The two lowest Pᵉ levels of three bosons on a centre of charge 4, by Lehmann's method

Three identical spinless bosons of unit mass and charge −1 move around a fixed charge Z = 4. In the continuum and in atomic units, H = Σᵢ(pᵢ²/2 − 4/rᵢ) + Σᵢ<ⱼ 1/rᵢⱼ. The sector Pᵉ has L = 1 and even parity, with multiplets at E₁ ≤ E₂ ≤ …. Enclose E₁ and E₂.

Bounds and ranges are rounded outwards (lower ends down, upper ends up), with c and η rounded up. Gaps and the last table's ranges come from the printed numbers.

For a large nuclear charge Z, first-order perturbation theory gives:
order as Z → ∞ | configuration | energy | at Z = 4
1 | 1s2p3p | −(49/72)Z² + 0.4544Z | −9.07
2 | 1s2p4p | −(21/32)Z² + 0.3744Z | −9.00
3 | 1s2p5p | −(129/200)Z² + 0.3347Z | −8.98

Lehmann's method needs a proved count of the Pᵉ levels below some ρ. Bazley's inequality 1/r₁₂ ≥ P(P r₁₂ P)⁻¹P gives solvable Hamiltonians below H, where P projects on pairs from a set of hydrogenic and compact Slater-type orbitals. All omitted orbitals of each l are lowered to the first of them (marked ≥) and feel no repulsion, so the lowest state that uses one is infinitely degenerate, and caps every bound.
orbitals | states | cap (core + omitted orbitals) | E₁ ≥ | E₂ ≥ | E₃ ≥
no repulsion | – | – | −10.889 | −10.5 | −10.32
1s, 2p–5p | 6 | 1s + ≥3d, ≥3d at −9.778 | −9.778 | −9.778 | −9.778
1s, 2p–7p, 3d + 2 compact | 91 | P° + ≥8p at −9.279 | −9.440 | −9.303 | −9.279
1s, 2p–7p, 3d + 5 compact | 217 | P° + ≥8p at −9.251 | −9.405 | −9.272 | −9.251
1s, 2p–9p, 3d + 5 compact | 340 | P° + ≥10p at −9.206 | −9.404 | −9.272 | −9.216
1s, 2p–9p, 3d + 14 compact | 1250 | P° + ≥10p at −9.198 | −9.395 | −9.264 | −9.208
1s, 2p–9p, 3d–4d + 25 compact | 4067 | P° + ≥10p at −9.196 | −9.391 | −9.260 | −9.205

From above, 450 Gaussians exp(−Σ aᵢⱼ rᵢ·rⱼ) times one component of u × v, with u and v linear in the rᵢ, projected on Pᵉ, give E₁ ≤ −9.385270 and E₂ ≤ −9.254823. E₁ and E₂ are at least 0.12 apart; E₂ and E₃ are at least 0.049 apart. So exactly two levels lie below ρ = −9.205.

If (H − x)(H − ρ)/(H + c) is negative on a j-dimensional trial space, with H + c > 0, at least j levels lie between x and ρ. For normalized Ritz vectors ψᵢ with values Uᵢ, the inverse is needed only on Rᵢ = (H − Uᵢ)ψᵢ, and only from above (Goerisch). Split H into kinetic and potential energy, T + V. In this sector H ≥ −9.391, so a dilation gives 0.88T + V ≥ −9.391/0.88. Hence H + c ≥ 0.12(T + 4) for c = 11.16 ≥ 0.12 × 4 + 9.391/0.88. Heat kernels then give a matrix η ≥ ⟨Rᵢ,(T + 4)⁻¹Rⱼ⟩. As (ρ + c)/0.12 ≤ 16.3, level i loses about 16.3ηᵢᵢ/(ρ − Uᵢ) while that is well below the spacings. Otherwise a higher vector's loss can drag down the levels beneath it. The proved bounds solve the whole 2×2 problem, in ball arithmetic.
10 Gaussians (0.9 s):
  U₁ = −9.342, ‖R₁‖² = 35.8, η₁₁ = 0.0327, proved E₁ ≥ −11.14
  U₂ = −9.20878, ‖R₂‖² = 35.9, η₂₂ = 0.0343, proved E₂ ≥ −10.58
30 Gaussians (3.4 s):
  U₁ = −9.382, ‖R₁‖² = 9.69, η₁₁ = 0.00157, proved E₁ ≥ −9.681
  U₂ = −9.2525, ‖R₂‖² = 9.89, η₂₂ = 0.00161, proved E₂ ≥ −9.515
80 Gaussians (9.3 s):
  U₁ = −9.3851, ‖R₁‖² = 4.50, loss ≈ 16.3 × 1.54×10⁻⁴/0.180 = 0.014, proved E₁ ≥ −9.3991
  U₂ = −9.2546, ‖R₂‖² = 4.42, loss ≈ 16.3 × 1.71×10⁻⁴/0.0496 = 0.056, proved E₂ ≥ −9.3089
200 Gaussians (36 s):
  U₁ = −9.385265, ‖R₁‖² = 1.18, loss ≈ 16.3 × 7.98×10⁻⁶/0.180 = 7.2×10⁻⁴, proved E₁ ≥ −9.385987
  U₂ = −9.25481, ‖R₂‖² = 1.09, loss ≈ 16.3 × 1.05×10⁻⁵/0.0498 = 0.0034, proved E₂ ≥ −9.25823
450 Gaussians (120 s):
  U₁ = −9.385270, ‖R₁‖² = 0.192, loss ≈ 16.3 × 1.68×10⁻⁶/0.180 = 1.5×10⁻⁴, proved E₁ ≥ −9.385423
  U₂ = −9.254823, ‖R₂‖² = 0.240, loss ≈ 16.3 × 2.50×10⁻⁶/0.0498 = 8.2×10⁻⁴, proved E₂ ≥ −9.255639

Lower bounds with 450 Gaussians, and gaps relative to binding energies of about 0.274 and 0.144:
method | E₁ | E₂
comparison Hamiltonian | −9.391 (2.1%) | −9.260 (3.6%)
Lehmann without the weight 1/(H + c) | −14.11 (1700%) | −10.43 (816%)
one vector, ρ = the next comparison level | −9.385483 (0.078%) | −9.255639 (0.57%)
one vector, ρ = the bound just proved for the level above | −9.385476 (0.075%) | −9.255639 (0.57%)
both vectors together | −9.385423 (0.056%) | −9.255639 (0.57%)
For E₁, moving ρ from −9.260 to −9.205 by including the higher vector narrows the gap by a factor of 1.4.

A core with L = 0 and even parity can't couple with a free boson to Pᵉ. The Pᵉ continuum starts at the lowest P° level of two bosons, which a separate calculation puts in [−9.11078, −9.11077]. The best enclosures follow, with each binding energy also written as 2/ν². The last two columns are the trial states', and uncertified.
i | Eᵢ | Eᵢ − E₁ | binding | ν | ⟨Σrᵢ⟩ | repulsion
1 | [−9.385423, −9.385270] | 0 | [0.27449, 0.27466] | [2.69846, 2.69931] | 7.25 | 1.198
2 | [−9.255639, −9.254823] | [0.12963, 0.13060] | [0.14404, 0.14487] | [3.715, 3.727] | 12.1 | 0.9997